Bounds from concavity in the Hubbard model on the dimerized chain at n = 1

Spin-½ electrons move on an infinite one-dimensional lattice with sites A and B in each cell. Each cell's bonds, with the far end's cell offset in brackets, are of two types:
  α (strong): A–B, with t = 1
  β (weak): B–A(1), with t = 0.5
Each site has two bonds.

  H = −Σ_bonds t T_ij + Σ_sites (U/2) q_i²,

with T_ij = Σ_σ (c†_iσ c_jσ + h.c.) and q_i = n_i − 1. Here U = 3. There is n = 1 electron per site, and e is the ground-state energy per site. Let x = 0.5 be the hopping on the β bonds. What do energy bounds at other values of x prove about w = ⟨∂H/∂x⟩ per site, in any ground state at x = 0.5?

Bounds on e and w are rounded outwards (lower ones down, upper ones up), and a tiny safety margin can shift even round values. Gaps come from the printed numbers.

Here w = −0.5⟨T_ij on β bonds⟩, averaged over equivalent terms. The ground state at x = 0.5 is a trial state at any other x, so e(x) ≤ e(0.5) + (x − 0.5)w. A lower bound at a larger x therefore limits w from below, and one at a smaller x from above.

Lower bounds come from Anderson's argument. In a symmetry-averaged state equivalent terms have equal means, so one cell of H has the same mean as any cluster operator h with the same total coefficient for each type of term. That mean is at least the lowest level of h over all particle numbers. All sites are equivalent. The coefficients are optimized on the sites A0 B0 A1 B1, and then on A0 B0 A1 B1 A2 B2 A3 B3, there with T_ij and S_i·S_j allowed on further pairs (S_i the spin at i), in 6 s a point. Sites are named by position, so B1 is site B of cell 1. Upper bounds are from matrix-product states of bond dimension up to 56. The gap between the two is given relative to the energy that the upper bound gains over uncorrelated sites, filled at random so as to minimize just the on-site terms. These have energy 0.

At x = 0.5, with sites numbered from 1 as listed, the coefficients on four sites round to
  h = −(T_12 + T_34)/2 − 0.5 T_23 + 0.46(q_1² + q_4²)/2 + 2.54(q_2² + q_3²)/2.
With 0, 1, 2, … electrons the lowest levels are about 3.00, 1.08, −0.29, −0.76, −1.146, −0.76, −0.29, 1.08, 3.00. The proved minimum gives e ≥ −1.1464/2 = −0.5732.

At x = 1, the coefficients on four sites round to
  h = −(T_12 + T_34)/2 − T_23 + 0.31(q_1² + q_4²)/2 + 2.69(q_2² + q_3²)/2.
The levels are about 3.00, 0.55, −1.08, −1.40, −1.629, −1.40, −1.08, 0.55, 3.00. The proved minimum gives e ≥ −1.6290/2 = −0.8145.

The table's other lower bounds, including all those on 8 sites, come from separate certificates that are not shown. Unless stated otherwise, what follows uses the better lower bound in each row.
x | lower bound, 4 sites | lower bound, 8 sites | upper bound | gap
0 | −0.5001 | −0.5001 | – | –
0.125 | −0.5043 | −0.5025 | – | –
0.25 | −0.5174 | −0.5098 | −0.5097 | 0.020%
0.375 | −0.5400 | −0.5226 | – | –
0.5 | −0.5732 | −0.5414 | −0.5403 | 0.20%
0.75 | −0.6734 | −0.6032 | – | –
1 | −0.8145 | −0.7151 | −0.6899 | 3.7%
1.5 | −1.1757 | −1.0748 | – | –
2 | −1.5913 | −1.5017 | – | –

The chords from x = 0.5 are:
  to 0: w ≤ (−0.5403 + 0.5001)/0.5 ≤ −0.080
  to 0.125: w ≤ (−0.5403 + 0.5025)/0.375 ≤ −0.100
  to 0.25: w ≤ (−0.5403 + 0.5098)/0.25 ≤ −0.122
  to 0.375: w ≤ (−0.5403 + 0.5226)/0.125 ≤ −0.141
  to 0.75: w ≥ (−0.6032 + 0.5403)/0.25 ≥ −0.252
  to 1: w ≥ (−0.7151 + 0.5403)/0.5 ≥ −0.350
  to 1.5: w ≥ (−1.0748 + 0.5403) ≥ −0.535
  to 2: w ≥ (−1.5017 + 0.5403)/1.5 ≥ −0.641
So −0.252 ≤ w ≤ −0.141, from x = 0.75 and 0.375. The trial state has −0.169 (uncertified). With four sites the range is −0.533 to −0.096.

At x = 0.25 the best chords go to 0.375 and 0.125: w ≥ (−0.5226 + 0.5097)/0.125 ≥ −0.104 and w ≤ (−0.5097 + 0.5025)/0.125 ≤ −0.057, against −0.079 in the trial state.
At x = 1 the best chords go to 1.5 and 0.75: w ≥ (−1.0748 + 0.6899)/0.5 ≥ −0.770 and w ≤ (−0.6899 + 0.6032)/0.25 ≤ −0.346, against −0.533 in the trial state.
Thus w falls by at least 0.242 from x = 0.25 to 1. Concavity also fills in the table: e(0.625) is at least the average of −0.5414 and −0.6032, so at least −0.5723, and at most −0.5403 + 0.125 × (−0.141) ≤ −0.5579.